40 bosons on Haldane's sphere at 2l = 5 with Coulomb repulsion

N = 40 bosons share the 6 orbitals of one Landau level on a sphere, a finite shell with l = 5/2. That is one flux quantum below the value 2l = (1/5) N − 2 of the Read–Rezayi ν = 5 state. With n_m the number of pairs of angular momentum 2l − m (m even), and Haldane's pseudopotentials V_m as coefficients,
H = 1.0451 n₀ + 0.4322 n₂ + 0.3559 n₄.
These are the rounded values for 1/r (in units of e²/εℓ) in the n = 0 Landau level, with r the chord in magnetic lengths ℓ and radius √(5/2). There is no neutralizing background. Bound the ground-state energy E.

Bounds are rounded outwards (lower ones down, upper ones up), and the certificate's constant down. Gaps come from the printed numbers.

The 3 numbers n_m ≥ 0 sum to 780. Spread evenly over the pair states they give 579.03, the mean energy of all 1,221,759 states. The occupations 14 0 0 0 26 0 of the L_z orbitals give E ≤ 506.25. An unrestricted condensate (40 ms) gives E ≤ 509.69. The best vector in 17,053 occupation states (1 s) gives E ≤ 498.92. Gaps to the best upper bound are given as shares of the 80.11 gained below that mean.

Minimizing ⟨H⟩ over mean n_m, under conditions that every state obeys, bounds E from below. The rank-k density multipole has the square G_k = 40 + 2 Σ R_k(m) n_m ≥ 0, where the 6j symbol in R_k(m) = 6(−1)^m{5/2 5/2 5−m; 5/2 5/2 k} makes it a polynomial in x = (5 − m)(6 − m)/17.5 − 1: R₁ = x, R₂ = (105 x² + 6 x − 35)/64.
With G₁ alone, the minimum 471.27 has n₀ = 1970/9 and n₂ = 5050/9, where R₁ ≈ 0.714, −0.314 and G₁ = 0. Dually, with rounded multipliers, every V_m ≥ 0.6194 + 0.5959 R₁, and Σ R_k n_m ≥ −20, so E ≥ 780·0.6194 − 20·0.5959 ≥ 471.21.
With G₁ and G₂ alone, the minimum 494.92 has n₀ ≈ 268.62, n₂ ≈ 421.85 and n₄ ≈ 89.52, where R₂ ≈ 0.357, −0.414, 0.657 and G₁ = G₂ = 0. Dually, again with rounded multipliers, every V_m ≥ 0.6509 + 0.4638 R₁ + 0.1761 R₂, so E ≥ 780·0.6509 − 20·0.6399 ≥ 494.90.
Each row gives the bound, and the multipole that its minimum violates most, both from unrounded n_m.
conditions | E ≥ | gap | worst multipole | time
G_k, k ≤ 1 | 471.27 | 35% | G₂ = −269 | <1 ms
G_k, k ≤ 2 | 494.92 | 5.0% | all ≥ 0 | <1 ms
Onsager's choice, subtracting the potential's own multipole expansion, gives 477.90 (gap 26%).

A rounded certificate for the full linear program subtracts
0.232 G₁ + 0.088 G₂
from H, leaving the constant −12.80000 and pair energies ≥ 0.65081. So E ≥ 780·0.65081 − 12.80000 ≥ 494.83. The best trial state's excess of 4.09 over that sits, by unrounded values, in G₂ (98%), with the other 2% in smaller terms. The unrounded certificate, which isn't printed, proves the stronger 494.92.

In all, 494.92 ≤ E ≤ 498.92, with the lower bound from the unrounded certificate.

The mean n_m at each optimum, and the structure factor from all the unrounded n_m (uncertified):
m | x | spread evenly | linear program | best trial
0 | 0.71 | 408.57 | 268.62 | 277.00
2 | −0.31 | 260.00 | 421.85 | 398.39
4 | −0.89 | 111.43 | 89.52 | 104.61
G_k/40 for k = 1, …, 5, linear program: 0, 0, 9.13, 10.22, 6.74.
Best trial: 0.00, 1.13, 8.50, 9.59, 7.14.

Adding ⟨H⟩ ≤ 498.92 and extremizing each quantity proves that every ground state has 268.62 ≤ ⟨n₀⟩ ≤ 277.03, 398.33 ≤ ⟨n₂⟩ ≤ 421.86, 383.68 ≤ ⟨G₄⟩ ≤ 408.89 and G₁ ≤ 17.3. As L(L + 1) = 8.75 G₁, its angular momentum is L ≤ 11, out of a possible 100.